The quadrupole moment Θ_xx of H₂NO⁺ from density matrices under an energy cap

H₂NO⁺ is planar (yz), with N–O in that order along the twofold axis z. It has N–H = 1.06 Å, N–O = 1.17 Å and ∠HNO = 121°. Ĥ is the Coulomb Hamiltonian of 8 electrons (8 more are frozen) in 8 orbitals: 1b₂² 5a₁² 1b₁² 2b₂² of Hartree–Fock (RHF) in cc-pVDZ, and the 4 virtual combinations closest to the STO-3G space. Its rounded integrals define a finite-basis problem, not the continuum one. Energies are in mEh, with totals counted from E(RHF) = −130.081 Eh. The Fock levels are 1b₂ −1156 (55% on N), 5a₁ −1083 (71% on O), 1b₁ −959 (55% on N), 2b₂ −842 (73% on O), 2b₁ −195 (54% on O), 6a₁ 111 (67% on H), 3b₂ 228 (62% on H) and 7a₁ 441 (52% on N). Percentages are uncertified weights of orbitals on sets of like atoms and, below, of vectors in excitations i → a of the RHF determinant (only the largest are listed).

ψ is the lowest of 480 ¹A₁ states (in C₂v), and A is the quadrupole moment Θ_xx, ½Σq(3x² − r²) over all charges q, about the centre of nuclear charge (in ea₀²). Operators are projected on these states. Enclose ⟨A⟩ in ψ by semidefinite programs over the 337 elements of the one- and two-electron density matrices, given the electron number N, the spin S and an upper bound U on the energy. Bounds are rounded outwards. Widths are taken from the printed bounds; other table entries, intermediate steps and diagnostics use unrounded values.

The one-electron matrix of A has the rounded eigenvalues −0.58, 0.29, 0.54, 0.69, 1.21, 1.52, 3.59, 4.02, and the nuclei and frozen electrons add −10.43. Filling the unrounded ones from either end with 4 pairs gives A₋ = −8.6 ≤ A ≤ A₊ = 10.3. Shell by shell, RHF gives −10.433 (nuclei and frozen electrons) + 2×1.326 (1b₂) + 2×1.575 (5a₁) − 2×0.466 (1b₁) + 2×1.628 (2b₂) ≈ −2.31. Every state has ⟨O†O⟩ ≥ 0 for O ~ aa (D), a†a† (Q) and a†a (G), and ⟨O†O + OO†⟩ ≥ 0 for aaa (T1) and a†aa (T2). For O ~ a†a that keep its spin and spatial symmetry, the eigenstate ψ also obeys 7 Brillouin equations ⟨[Ĥ, O]⟩ = 0 (B) and, being the lowest, stability, ⟨[O†, [Ĥ, O]]⟩ ≥ 0 (St). So ⟨A⟩ lies between the extremes of A over all density matrices that pass these tests and have ⟨Ĥ⟩ ≤ U; no gap is needed. With U = −101.67, from full CI, verified dual solutions give these intervals, whose widths are in units of 0.156, the distance from RHF's −2.307 to the uncertified true −2.151:
conditions | largest block | seconds | energy ≥ | ⟨A⟩ | width
D and occupations ≤ 2 | 15 | 0.12 | −3343 | [−8.2, 10.3] | 120
DQ | 15 | 0.13 | −641 | [−5.1, 2.6] | 49
DQG | 22 | 0.28 | −115 | [−2.7, −1.5] | 7.7
DQG + B | 22 | 0.26 | −115 | [−2.32, −1.91] | 2.6
DQG + T1 + T2 | 144 | 6.8 | −102.09 | [−2.25, −2.05] | 1.3
DQG + T1 + T2 + B | 144 | 7.5 | −102.09 | [−2.177, −2.121] | 0.36

B removes 66% of the DQG width. It cannot raise the energy bound, since the relaxed set is closed under orbital rotations. T1 and T2 take the distance from that bound to U from 13.33 to 0.42, for which a square-root law predicts a width of 1.2×√(0.42/13.33) ≈ 0.21; it is 0.2. Keeping occupations between 0 and 2, DQG + B gives [−2.44, −1.83] without D, [−2.64, −1.83] without Q and [−4.5, 2.4] without G.

On states of this N and S, with the squares O†O sorted by O's spin, the DQG certificates read, with rounded multipliers, A + 2.7 ⪰ 0.0194(U − Ĥ) + squares, whose mean in ψ includes 61% from singlet G, 17% from triplet G and 13% from singlet D; and −1.5 − A ⪰ 0.0209(U − Ĥ) + squares, whose mean in ψ includes 55% from singlet G, 27% from triplet G and 7.7% from singlet D. DQG's extreme one-electron density matrices (uncertified) differ most in:
element | of A | at the minimum | in ψ | at the maximum
2b₂–3b₂ | 0.94 | −0.048 | 0.048 | 0.177
1b₂–3b₂ | 1.19 | −0.092 | −0.008 | 0.063
5a₁–6a₁ | 0.47 | −0.034 | 0.005 | 0.054
1b₁–2b₁ | 0.3 | 0.016 | 0.037 | 0.060
The minimum has |⟨[Ĥ, O]⟩| = 230 for the rotation of 1b₂ into 3b₂, and a violated doublet T2 condition, led by a†(2b₂) a(1b₂) a(3b₂). The maximum has |⟨[Ĥ, O]⟩| = 220 for the rotation of 1b₂ into 3b₂, and a violated doublet T2 condition, led by a†(2b₂) a(1b₂) a(3b₂).

Looser caps give these intervals, beside the extremes over genuine states under the same cap:
cap U | all ¹A₁ states (uncertified) | DQG | DQG + B | DQG + B + St
none | – | [−8.6, 10.3] | [−6.9, 9.4] | [−5.9, 6.8]
0 (RHF) | [−3.5, −0.6] | [−3.7, −0.5] | [−3.2, −1.3] | [−3.2, −1.3]
−97.2 (CISD) | [−2.45, −1.85] | [−2.7, −1.5] | [−2.36, −1.88] | [−2.36, −1.88]
−101.67 (full CI) | [−2.161, −2.141] | [−2.7, −1.5] | [−2.32, −1.91] | [−2.32, −1.91]

Under the RHF and CISD caps, DQG + B gives a narrower interval than perfect knowledge of which density matrices belong to states would. With no cap, B and St leave 67% of DQG's interval, and B alone 86%. The RHF value, −2.3074, is first excluded by DQG + T1 + T2, and DQG + T1 + T2 + B proves that correlation in this space raises ⟨A⟩ by 0.130 to 0.187 ea₀². ⟨A⟩ is negative, as DQG is the first to prove.